A ±J spin glass on the honeycomb lattice, repeating every 32 sites

The infinite honeycomb lattice consists of the integer points (x, y) with x − y not divisible by 3, with metric R² = x² + xy + y². Spins σ = ±1 have H = −Σ J σσ′, with bonds on the pairs at R² = 1. The couplings have periods (4,4) and (−4,8). A cell's sites are a (1,0), b (0,1), c (2,1), d (0,2), e (1,2), f (3,2), g (−1,3), h (1,3), i (2,3), j (4,3), k (−1,4), l (0,4), m (2,4), n (3,4), o (−2,5), p (0,5), q (1,5), r (3,5), s (−2,6), t (−1,6), u (1,6), v (2,6), w (−3,7), x (−1,7), y (0,7), z (2,7), A (−2,8), B (0,8), C (1,8), D (−1,9), F (1,9), G (0,10). Two letters name a bond, which may cross into the next cell. Unless listed, J = 1.

Sample 1: J = −1 on br, ce, cA, gk, hi, im, jn, jG, kl, lp, mq, oF, rv, st, tx, uy, vz, xy, xA, BC, BD.
Sample 2: J = −1 on ce, dg, hi, jw, kl, nr, rv, st, xA, yB, BD.
Sample 3: J = −1 on ab, aA, bd, ce, dg, eh, fi, gz, im, jG, ko, lp, mn, mq, os, pq, pt, st, tx, vz, xy, BD.
Sample 4: J = −1 on cD, de, gk, hi, hl, jw, rv, BD.

Bound each sample's ground-state energy per cell, E₀, over all configurations of the infinite lattice.

Per cell, E = −S + 2W, where S is the sum of the strengths |J|, and W is that sum over the broken (positive) terms. A loop with a negative product of J is frustrated: it must break a bond. If such loops are weighted so that those through each term add to at most its strength, their total weight is at most W. Those tried here repeat no letter, and loops must close in the infinite lattice.

Sample 1 has S = 48. Its shortest candidates have 6 terms (awstxA, bdgzvr, fimnjG, klptso, pquyxt, uvzCBy), and the best weights give W ≥ 7/2. Breaking fi, vz in every cell and pt, st, tx in 1/2 of the cells would pay for these, but gives cehimnjGfD no break. Allowing up to 10, 12 terms (32, 52 candidates) gives 37/10, 4.
The certificate puts weight 1 on bdgzvr, fimnjG; 1/2 on awstxA, klptso, pquyxt, awsoklpquyxA. So E₀ ≥ −48 + 2·4 = −40.
Setting σ = +1 only on c, f, i, k, m, n, o, r, s, w, y, A, B, and reversing all spins with each step of (−4,8), breaks im, lp, tx, vz, so W = 4 and E₀ = −40. The shortest loops proved 88% of W. A ground state can break terms with spare strength only at zero density, and here these are ab, ce, cA, cD, de, eh, fD, gk, hi, hl, jw, mq, nr, oF, uv, yB, zC, BC, BD, CF, FG.

Sample 2 has S = 48. Its shortest candidates have 6 terms (abdecA, cAxyBD, fDBCFG, himqpl, jwsoFG, uvzCBy), and the best weights give W ≥ 4.
The certificate puts weight 1 on abdecA, himqpl, jwsoFG, uvzCBy. So E₀ ≥ −48 + 2·4 = −40.
Setting σ = +1 only on a, b, d, e, h, l, r, s, w, A, B breaks cA, lp, os, BC, so W = 4 and E₀ = −40. Strength is spare on aw, br, cD, dg, eh, fi, fD, fG, gk, gz, jn, kl, ko, mn, nr, pt, qu, rv, st, tx, xy, xA, BD, CF.

Sample 3 has S = 48. Its shortest candidates have 6 terms (abrnjw, awstxA, cehifD, fDBCFG, klptso, uvzCBy), and the best weights give W ≥ 4.
The certificate puts weight 1 on abrnjw, cehifD, klptso, uvzCBy. So E₀ ≥ −48 + 2·4 = −40.
Setting σ = +1 only on c, d, e, f, m, o, p, x, z, A, C, D, F, G breaks ab, ce, st, BC, so W = 4 and E₀ = −40. Strength is spare on aA, bd, cA, de, dg, fG, gk, gz, hl, im, jG, mn, mq, oF, pq, qu, rv, sw, tx, xy, xA, BD, CF, FG.

Sample 4 has S = 48. Its shortest candidates have 6 terms (abdecA, abrnjw, bdgzvr, dehlkg, fDBCFG, gkoFCz, jwsoFG, mnrvuq), and the best weights give W ≥ 4.
The certificate puts weight 1/2 on abdecA, abrnjw, bdgzvr, dehlkg, fDBCFG, gkoFCz, jwsoFG, mnrvuq. So E₀ ≥ −48 + 2·4 = −40.
Setting σ = −1 only on a, b, c, d, e, g, h, r, D, G, and reversing all spins with each step of (−4,8), breaks de, gz, nr, FG, so W = 4 and E₀ = −40.

All this took 0.4 s, with the cell's loops already listed.